Ground-state positivity for the transverse-field Ising model on an open chain of five sites

Each site has a spin ½ with Pauli matrices X, Y, Z, and a string is a product of these. Without a trial state, bound ⟨O⟩ from below in every ground state, for
  (a) H = Z₁Z₂ + 2Z₂Z₃ + 2Z₃Z₄ + Z₄Z₅ − X₁ − X₂ − X₃ − X₄ − X₅
    O = −Z₄Z₅
  (b) H = 3Z₁Z₂ + 3Z₂Z₃ + 3Z₃Z₄ + 3Z₄Z₅ − 2X₁ − 2X₂ − 2X₃ − 2X₄ − 2X₅
    O = −Z₁Z₂
  (c) H = Z₁Z₂ + Z₂Z₃ + Z₃Z₄ + Z₄Z₅ − X₁ − X₂ − 3X₃ − X₄ − X₅
    O = X₅

Lower bounds are rounded down. Percentages come from the rounded numbers as printed.

(a) No operator A can lower a ground state's energy E₀, so ⟨A†[H, A]⟩ = ⟨A†(H − E₀)A⟩ ≥ 0. Write Re for the Hermitian part. Squares have nonnegative means in any state. A commutator with H has mean 0 in any eigenstate. Take
  A₁ = 4X₄ − 4iZ₃Y₄ + X₄X₅
    [H, A₁] = 16iZ₃Y₄ − 16X₄ + 4iZ₃Y₄X₅ + 8iY₄Z₅ − 8Z₃X₄Z₅ + 8Y₃Y₄ − 8Z₃Z₄
    Re(A₁†[H, A₁]) = −128 − 132Z₃Z₄ − 32Z₃Z₄X₅ − 64Z₄Z₅ − 64Z₃Z₅ + 32X₃ + 32X₄ − 32X₅
  A₂ = 2X₅ − iZ₄Y₅
    [H, A₂] = 4iZ₄Y₅ − 2X₅ + 2Y₄Y₅ − 2Z₄Z₅
    Re(A₂†[H, A₂]) = −8 − 10Z₄Z₅ + 2X₄ + 2X₅
  A₃ = 11Z₄Z₅ + 3Z₃Z₄ + 5X₅ + 6Z₃Z₅ − 10iY₄Z₅
    A₃†A₃ = 291 + 66Z₃Z₅ + 132Z₃Z₄ − 220X₄ + 30Z₃Z₄X₅ + 36Z₄Z₅ − 60Z₃X₄Z₅ − 100Y₄Y₅
  i[H, Y₄Z₅]/2 = 2Z₃X₄Z₅ + X₄ + Z₄Z₅ − Y₄Y₅, whose mean is 0
  i[H, Z₄Y₅]/2 = X₅ − Y₄Y₅ + Z₄Z₅, whose mean is 0
Let W = Re(A₁†[H, A₁]) + 84Re(A₂†[H, A₂]) + A₃†A₃ + 30(i[H, Y₄Z₅]/2) − 130(i[H, Z₄Y₅]/2), and compare it with O term by term:
operator | coefficient in W | in 968·O
Z₄Z₅ | −64 + 84·(−10) + 36 + 30 − 130 = −968 | −968
Z₃Z₄ | −132 + 132 = 0 | 0
Z₃Z₄X₅ | −32 + 30 = −2 | 0
Z₃Z₅ | −64 + 66 = 2 | 0
X₃ | 32 | 0
X₄ | 32 + 84·2 − 220 + 30 = 10 | 0
X₅ | −32 + 84·2 − 130 = 6 | 0
Z₃X₄Z₅ | −60 + 30·2 = 0 | 0
Y₄Y₅ | −100 + 30·(−1) − 130·(−1) = 0 | 0
1 | −128 + 84·(−8) + 291 = −509 | 0
So 968·O = W + 509 + 2Z₃Z₄X₅ − 2Z₃Z₅ − 32X₃ − 10X₄ − 6X₅. As ⟨W⟩ ≥ 0 and no string's mean exceeds 1 in size, ⟨O⟩ ≥ (509 − 2 − 2 − 32 − 10 − 6)/968 = 457/968 ≥ 0.4721.

Numerically (uncertified) the mean is 0.597, of which the bound proves 79%.

(b) Take
  A₁ = 8Y₁ + 5iX₁Z₂ + 6iZ₁
    [H, A₁] = −48iX₁Z₂ − 54Y₁ − 32iZ₁ − 20X₁Y₂
    Re(A₁†[H, A₁]) = −864 − 654Z₁Z₂ + 580X₁ + 100X₂ − 120Y₁Y₂
  A₂ = X₂ − iY₂Z₃ + X₁X₂
    [H, A₂] = 6iZ₁Y₂ − 6Z₁X₂Z₃ + 6iY₂Z₃ − 6X₂ + 6iX₁Y₂Z₃ − 4Z₂Z₃ + 4Y₂Y₃
    Re(A₂†[H, A₂]) = −12 − 12Z₁Z₂ − 12Z₁Z₃ − 18Z₂Z₃ − 12X₁Z₂Z₃ − 12X₁ + 4X₂ + 4X₃
  A₃ = 5Z₁Z₂ + 2Z₂Z₃ + 5X₁ + 3Z₁Z₃ − 6iZ₁Y₂
    A₃†A₃ = 99 + 20Z₁Z₃ + 30Z₂Z₃ − 60X₂ + 20X₁Z₂Z₃ + 12Z₁Z₂ − 24Z₁X₂Z₃ − 60Y₁Y₂
  i[H, Y₁Z₂]/2 = 3X₁ + 2Z₁Z₂ − 2Y₁Y₂, whose mean is 0
  i[H, Z₁Y₂]/2 = 3X₂ + 3Z₁X₂Z₃ − 2Y₁Y₂ + 2Z₁Z₂, whose mean is 0
Let W = Re(A₁†[H, A₁]) + 5Re(A₂†[H, A₂]) + 3A₃†A₃ − 173(i[H, Y₁Z₂]/2) + 24(i[H, Z₁Y₂]/2):
operator | in W | in 976·O
Z₁Z₂ | −654 + 5·(−12) + 3·12 − 173·2 + 24·2 = −976 | −976
X₁ | 580 + 5·(−12) − 173·3 = 1 | 0
X₂ | 100 + 5·4 + 3·(−60) + 24·3 = 12 | 0
Y₁Y₂ | −120 + 3·(−60) − 173·(−2) + 24·(−2) = −2 | 0
Z₁Z₃ | 5·(−12) + 3·20 = 0 | 0
Z₂Z₃ | 5·(−18) + 3·30 = 0 | 0
X₁Z₂Z₃ | 5·(−12) + 3·20 = 0 | 0
X₃ | 5·4 = 20 | 0
Z₁X₂Z₃ | 3·(−24) + 24·3 = 0 | 0
1 | −864 + 5·(−12) + 3·99 = −627 | 0
So 976·O = W + 627 − X₁ − 12X₂ + 2Y₁Y₂ − 20X₃. Thus ⟨O⟩ ≥ (627 − 1 − 12 − 2 − 20)/976 = 37/61 ≥ 0.6065.

Numerically the mean is 0.712, of which the bound proves 85%.

(c) Take
  A₁ = 4Z₅ − 3iY₅
    [H, A₁] = −6Z₄X₅ + 8iY₅ − 6Z₅
    Re(A₁†[H, A₁]) = −48 − 18Z₄Z₅ + 50X₅
  A₂ = 2 + 3Z₄Z₅ − 2iZ₄Y₅
    A₂†A₂ = 17 + 12Z₄Z₅ − 12X₅
Let W = 2Re(A₁†[H, A₁]) + 3A₂†A₂:
operator | in W | in 64·O
X₅ | 2·50 + 3·(−12) = 64 | 64
Z₄Z₅ | 2·(−18) + 3·12 = 0 | 0
1 | 2·(−48) + 3·17 = −45 | 0
So 64·O = W + 45. As ⟨W⟩ ≥ 0, ⟨O⟩ ≥ 45/64 ≥ 0.7031.

Numerically the mean is 0.886, of which the bound proves 79%.